The Ising ferromagnet in a field on a two-dimensional net with coordination 2 and 4, from its Lee–Yang zeros

The infinite net has sites A, B and C in each cell (r₁,r₂). The bonds are A–B, A–B(1,0), A–B(1,−1), A–C(0,−1), B–C and their translates, where a bare letter means cell 0. Relative to all spins up, each bond of unlike spins has weight u = e^(−2βJ) = 2/5, and each down spin z = e^(−2βh) = 1/3. Bound p = lim (ln Z)/N per site.

Bounds are rounded outwards (lower ones down, upper ones up), and the table's gaps come from the printed numbers.

By Lee and Yang all zeros lie at z = e^(iθ), so p is the mean of g(x) = ½ ln(4/9 + (1/3)x) over x = 2 − 2cos θ in [0, 4], and g's derivatives alternate in sign. The cluster expansion p = Σ bₖzᵏ gives cₖ = ⟨cos kθ⟩ = −k bₖ, and then ⟨x⟩ = 2 − 2c₁, ⟨x²⟩ = 6 − 8c₁ + 2c₂, and so on.

A cell has one site of coordination 2 and two sites of coordination 4, five bonds, no triangles and no four-rings. Expanding the density of down spins on Weitz's tree of self-avoiding walks gives, per cell of three sites:
3b₁ = u² + 2u⁴, so c₁ = −44/625
3b₂ = (3/2)u⁴ + u⁶ − 4u⁸, so c₂ ≈ −0.02658
3b₃ = (16/3)u⁶ − 8u⁸ − 9u¹⁰ + (38/3)u¹², so c₃ ≈ −0.01587
3b₄ = 3u⁶ + (31/4)u⁸ − 51u¹⁰ + (65/2)u¹² + 56u¹⁴ − 49u¹⁶, so c₄ ≈ −0.01693
3b₅ = 20u⁸ − (229/5)u¹⁰ − 124u¹² + 376u¹⁴ − 104u¹⁶ − 334u¹⁸ + (1062/5)u²⁰, so c₅ ≈ −0.01195
3b₆ = 10u⁸ + 44u¹⁰ − 393u¹² + 354u¹⁴ + 1389u¹⁶ − (7568/3)u¹⁸ + (255/2)u²⁰ + 1981u²² − (2971/3)u²⁴, so c₆ ≈ −0.01190
The next cₖ are about −0.0102, −0.00955, −0.00921, −0.00844, −0.00812, −0.00778, −0.00742.

For k = 0, 1, …, the moments mₖ = ⟨xᵏ⟩ begin 1, 1338/625, 2542982/390625, then about 21.8247, 76.6162, 276.302. The means of (4 − x)xᵏ begin 1162/625, 802018/390625, then about 4.21539, 10.6827, 30.1631. These means, and the rules and series below, use the unrounded cₖ.

A Gauss, Radau or Lobatto rule replaces the spectrum by a few weighted nodes with the same moments up to order K, fixing none, one or both ends of x's range as nodes. The others are the roots of a polynomial that is orthogonal under the weight which vanishes at those ends. The rule integrates a Hermite interpolant of g, whose remainder has one sign, so rules with a node at 0 give lower bounds and the others upper bounds.
K = 1: Lobatto gives (581/1250) g(0) + (669/1250) g(4) ≈ −0.1885 + 0.1540, so p ≥ −0.035.
   Gauss gives g(1338/625), so p ≤ 0.074.
K = 2: Radau gives 0.2960 g(0) + 0.70399 g(3.0409) ≈ −0.1200 + 0.1327, so p ≥ 0.012.
   Radau gives 0.64206 g(1.1043) + 0.3579 g(4) ≈ −0.0666 + 0.1030, so p ≤ 0.037.
K = 3: Lobatto gives 0.2148 g(0) + 0.51365 g(2.053) + 0.27155 g(4) ≈ −0.0871 + 0.0311 + 0.0781, so p ≥ 0.0221.
   Gauss, from the roots of x² − 4.09342x + 2.25317, gives 0.4662 g(0.6554) + 0.53381 g(3.4381) ≈ −0.0958 + 0.1239, so p ≤ 0.0281.
K = 4: Radau, from the roots of x² − 5.0532x + 5.1717, gives 0.16704 g(0) + 0.40001 g(1.4257) + 0.43295 g(3.6275) ≈ −0.06773 − 0.01675 + 0.10888, so p ≥ 0.0244.
   Radau, from the roots of x² − 3.0942x + 1.1497, gives 0.36396 g(0.4318) + 0.41905 g(2.6624) + 0.21699 g(4) ≈ −0.0965 + 0.0601 + 0.0624, so p ≤ 0.0260.

Gaps are relative to the last row's midpoint, p ≈ 0.0252, and some odd K are skipped.
K | p ≥ | p ≤ | gap/p
5 | 0.02498 | 0.02542 | 1.7%
6 | 0.02514 | 0.02527 | 0.52%
7 | 0.025186 | 0.025223 | 0.15%
8 | 0.025199 | 0.025211 | 0.048%
10 | 0.02520466 | 0.02520564 | 0.0039%
12 | 0.025205112 | 0.025205203 | 0.00036%
13 | 0.025205143 | 0.025205172 | 0.00012%
These rules and 13 exact moments took 3 s. Up to K = 1 the lower rules don't beat the trivial p ≥ 0. The cluster expansion begins with about 0.023467 + 0.0014768 + 0.00019594 + 5.2238×10⁻⁵ ≈ 0.02519. Over a range of z, until the bounds grow wide, K = 8 gives:
z | p ≥ | p ≤
1/10 | 0.007178 | 0.007179
1/4 | 0.018532 | 0.018534
1/3 | 0.025199 | 0.025211
1/2 | 0.03936 | 0.03977
3/4 | 0.057 | 0.072

The magnetization is M = ⟨(8/9)/(4/9 + (1/3)x)⟩. That function's derivatives have the opposite signs, so the K = 13 rules swap sides and give 0.94542078 ≤ M ≤ 0.94542157. Using only |cₖ| ≤ 1 beyond order 13 would leave a gap of 4.3×10⁻⁸ in p, 1.5 times the one in the row K = 13.